⁵⁰Cr in the f7/2–p3/2 shell model with a surface delta force, spin 1

⁵⁰Cr is modelled as four protons and six neutrons outside an inert ⁴⁰Ca core, in the finite basis of the orbits 0f7/2 and 1p3/2 at ε = 0 and 2.1 MeV. They interact only through the surface delta force −4πA δ(Ω₁₂), with all radial integrals set to 1 and A = 0.5 MeV. Bound E, the lowest of the 1,895 levels with spin I = 1.

Bounds are rounded outwards (lower ones down, upper ones up). Gaps come from the printed numbers, and each set of other percentages is rounded to sum to 100%, counting any unlisted rest.

Diagonal elements of the interaction V, in MeV:
f7/2–f7/2, J = 0…7: −2.00, −1.05, −0.48, −0.49, −0.23, −0.47, −0.12, −0.82
f7/2–p3/2, J = 2…5: −0.69, −0.76, −0.06, −1.33 (T = 0) and −1.03, 0, −0.32, 0 (T = 1)
p3/2–p3/2, J = 0…3: −1.00, −0.60, −0.20, −0.60
Between J = 0 pairs in f7/2, p3/2, V ≈ [−2.00, −1.41; −1.41, −1.00].

Average over all determinants of protons (f7/2)⁴, neutrons (f7/2)⁶. Pair counts times means of the unrounded V, isospin 0 then 1, are 13.5·(−0.6667) + 31.5·(−0.2857) for f7/2–f7/2. With Σε = 0, this centroid, taken without regard to spin, is −18.00.

H is the sum over 45 pairs of V + (ε₁ + ε₂)/9, whose lowest eigenvalues, with their (J, T), are at least −2.860 (0, 1), −1.630 (5, 0), −1.601 (3, 0) and −1.522 (2, 1). So E ≥ 45·(−2.860) ≥ −128.70. By Yang's bound one pair state holds at most 10·16/(2·24) = 10/3 pairs, so filling the multiplets gives E ≥ 10·(−2.860) + 35·(−1.630) ≥ −85.65.

Minimizing ⟨H⟩ over two-body density matrices that obey necessary conditions gives a lower bound. Coupled to good angular momentum, the matrix has 30 entries, with ⟨I²⟩ = 2 (which fixes the spin only on average) and ⟨T²⟩ ≥ 2. D, Q and G require ⟨O†O⟩ ≥ 0 for O = aa, a†a† and a†a, and T1 and T2 require ⟨O†O + OO†⟩ ≥ 0 for a†a†a† and a†a†a, in blocks labelled by the rank and isospin of O. Where a row's optimum clearly violates a block not yet imposed, one is named. The last row gives up isospin averaging, to fix exactly Z = 4 valence protons.
conditions | blocks, largest size | E ≥ | gap | violated eigenvalue | time
D | 12, 3 | −82.66 | 886% | G(1, 0): −3.3 | 20 ms
DQ | 24, 3 | −82.66 | 886% | G(1, 0): −3.3 | 30 ms
DG | 28, 4 | −34.87 | 157% | T2(5/2, 1/2): −0.28 | 40 ms
DQG | 40, 4 | −34.87 | 157% | T2(5/2, 1/2): −0.28 | 50 ms
+T1 | 58, 12 | −32.96 | 128% | T2(1/2, 1/2): −0.17 | 0.1 s
+T2 | 79, 34 | −29.37 | 73% | – | 0.4 s
+sharp Z | 86, 68 | −28.25 | 56% | – | 2 s
From above, diagonalization (35,450 states, 11 s) gives −24.56. So −28.25 ≤ E ≤ −24.56 MeV, with the lower bound from the +sharp Z row, whose own certificate isn't printed. Gaps to that upper bound are shares of 6.56 MeV, the trial state's gain below the centroid.

In the trial state, the DQG certificate's squares make up its gap of 10.31 MeV (G 87%, D 13%). Of its 16 G blocks, these matter most. Listed, from unrounded values, are the lowest eigenvalue at the DQ optimum, the MeV lost if the block is dropped, its squares' value in the trial state, and the main transitions in its leading square.
block | eigenvalue | loss | value | transitions
(3, 0) | −3.33 | 2.1 | 1.52 | 38% f7/2→f7/2, 34% p3/2→f7/2, 19% p3/2→p3/2
(5, 0) | −1.98 | 1.7 | 0.88 | 54% p3/2→f7/2, 27% f7/2→p3/2, 19% f7/2→f7/2
(3, 1) | −0.83 | 1.1 | 1.41 | 34% p3/2→p3/2, 31% f7/2→f7/2, 25% p3/2→f7/2
(5, 1) | −0.38 | 0.46 | 2.16 | 47% p3/2→f7/2, 32% f7/2→f7/2, 21% f7/2→p3/2
(2, 1) | −0.38 | 0.45 | 1.33 | 47% p3/2→f7/2, 32% f7/2→f7/2, 17% p3/2→p3/2
(1, 1) | −1.40 | 0.41 | 1.12 | 72% f7/2→f7/2, 28% p3/2→p3/2
(1, 0) | −3.33 | 0.24 | 0.13 | 96% f7/2→f7/2
(2, 0) | −1.98 | 0.13 | 0.30 | 69% p3/2→f7/2, 25% f7/2→p3/2, 4% f7/2→f7/2

The orbits' occupations (uncertified), and the number of pairs in the fullest J = 0 isotriplet:
optimum | f7/2 | p3/2 | pairs
DQ | 6.67 | 3.33 | 27.22
DQG | 7.62 | 2.38 | 3.75
+T1 | 7.78 | 2.22 | 3.73
+T2 | 8.59 | 1.41 | 2.49
diagonalization | 8.52 | 1.48 | 1.39

With ⟨H⟩ ≤ −24.56 added, the last rung proves that the lowest state has, on average, 5.95 to 9.92 nucleons in f7/2 and 0.08 to 4.05 in p3/2. So f7/2 holds at least 0.08 fewer than the 10 of simple filling.